Free energy of the Ising antiferromagnet in a field on the dual martini lattice

The infinite dual martini lattice has sites A and B in each cell (x,y). The bonds are A–A(1,0), A–A(0,1), A–A(1,−1), A–B, A–B(−1,0), A–B(0,−1) and their translates, where a bare letter means cell 0. Each site has a spin + or −, and δᵢⱼ is 1 for equal spins and 0 otherwise, while uᵢ is 1 for + and 0 for −. The Boltzmann weight has a factor (2/3)^δᵢⱼ for each bond and (3/2)^uᵢ for each site. Up to a shift of the energy's zero, that is H = −ΣJσᵢσⱼ − hΣσᵢ with βJ = −0.203 and βh = 0.203. Z sums these weights on a box of N sites with free boundaries. Bound p = lim (ln Z)/N, which is −βf per site.

Bounds are rounded outwards (lower ones down, upper ones up). Gaps and percentages come from the printed numbers.

Give the states +, − independent probabilities (10/19, 9/19) on A; (7/12, 5/12) on B. By Gibbs–Bogoliubov, p is at least any state's entropy plus its mean log weight, here 0.6855 + 1.5087 ln(2/3) + 0.5548 ln(3/2), so p ≥ 0.2987.

Order the sites by y, then x, then letter, and write the weight as a product of one factor W per site, which depends on that site and on a few earlier ones, its shield. Summing over the last site turns its W into a number R(shield), and so on backwards, so each site multiplies Z by between min R and max R. Moving a positive factor from some sites in one W to their translates in another leaves p unchanged, and can make R more even. Each site is numbered 0, and its shield 1, 2, … is the first k of its list, but always includes those before the semicolon, with which it interacts.
A: B(−1,0), A(−1,0), A(1,−1), B(0,−1), A(0,−1); A(2,−1), B(1,−1), A(3,−1), B(2,−1), A(−2,0)
B: A; A(2,−1), A(1,−1), B(1,−1), A(3,−1), A(−1,0), B(2,−1), B(−1,0), A(4,−1), B(3,−1)

With nothing moved, only the sites that interact with site 0 matter.
A: W = (2/3)^(−u₀ + δ₀₁ + δ₀₂ + δ₀₃ + δ₀₄ + δ₀₅), so R(+++++) = R(+−−−−) = R(−+−−−) = R(−−+−−) = R(−−−+−) = R(−−−−+) = 16/81 + 1 = 97/81, R(+++−−) = R(++−+−) = R(++−−+) = R(+−++−) = R(+−+−+) = R(+−−++) = R(−+++−) = R(−++−+) = R(−+−++) = R(−−+++) = 2×4/9 = 8/9, R(−−−−−) = 3/2 + 32/243 = 793/486, and otherwise R = 26/27.
B: W = (2/3)^(−u₀ + δ₀₁), so R(+) = 2, R(−) = 3/2 + 2/3 = 13/6.
Hence 8/9 × 2 ≤ e^(2p) ≤ 793/486 × 13/6, and 0.287 ≤ p ≤ 0.632.

At k = 1, move factors from 2,5 of A to 0,3 of A; 3,4 of A to 0,1 of A; 3,5 of A to 0,2 of A; 2 of A to 0 of A; 4 of A to 0 of B and 1 of B to 0 of A.
A: W = (2/3)^(−u₀ + δ₀₁ + δ₀₂ + δ₀₃ + δ₀₄ + δ₀₅) · (11/10)^(δ₀₃ − δ₂₅) · (10/9)^(δ₀₁ + δ₀₂ − δ₃₄ − δ₃₅) · (12/13)^(u₀ − u₂ − u₄) · (14/15)^u₀. The 32 sums run from R(−−+++) = 0.3696 + 0.4815 = 0.8511 to R(++−++) = 0.3362 + 0.7824 ≈ 1.119.
B: W = (2/3)^(−u₀ + δ₀₁) · (12/13)^u₀ · (15/14)^u₁, so R(+) = 90/91 + 15/14 = 375/182, R(−) = 18/13 + 2/3 = 80/39.
Hence, rounding outwards, 0.8510 × 80/39 ≤ e^(2p) ≤ 1.119 × 375/182, and 0.278 ≤ p ≤ 0.418.

Next, arbitrary moved factors are optimized for each side separately, the lower one by a local search. The upper bound is then the Markov entropy decomposition, which replaces the entropy per site by that of a site given its shield. Gaps are relative to Δ = p − 0.2877, the gain over uniformly random states, which is 0.0564 at the midpoint of the best bounds.
k | shield states | p ≥ | p ≤ | gap/Δ | time
1 | 34 | 0.316 | 0.364 | 85% | 0.2 s
2 | 36 | 0.316 | 0.364 | 85% | 0.2 s
3 | 40 | 0.322 | 0.364 | 74% | 0.2 s
4 | 48 | 0.332 | 0.356 | 43% | 0.1 s
6 | 128 | 0.333 | 0.356 | 41% | 0.2 s
8 | 512 | 0.3410 | 0.3475 | 12% | 0.5 s
10 | 2,048 | 0.3420 | 0.3461 | 7.3% | 6 s

Adding B(1,−1) for B at k = 4 divides the gap by 1.8, while adding A(2,−1) for B at k = 2 doesn't change it to the digits shown. The Bethe approximation, 0.3589, lies 23% of Δ above the best upper bound. At k = 8, the upper bound is 0.632 with nothing moved, 0.5246 with one-site factors, 0.3489 with pairs, 0.3484 with triples and 0.3475 with four-site factors, as with all factors.

The local distribution that attains the k = 10 upper bound has, uncertified, ⟨δᵢⱼ⟩ = 0.433 and ⟨uᵢ⟩ = 0.551, against 0.503 and 0.555 in the product state. With the weight (3/2)^(uᵢ) changed to w^(uᵢ), w = 5/4 gives p ≤ 0.2478 and w = 9/5 gives p ≤ 0.4485. As p is convex in ln w, with slope ⟨uᵢ⟩, chords to p ≥ 0.3420 prove 0.516 ≤ ⟨uᵢ⟩ ≤ 0.585, averaged over sites.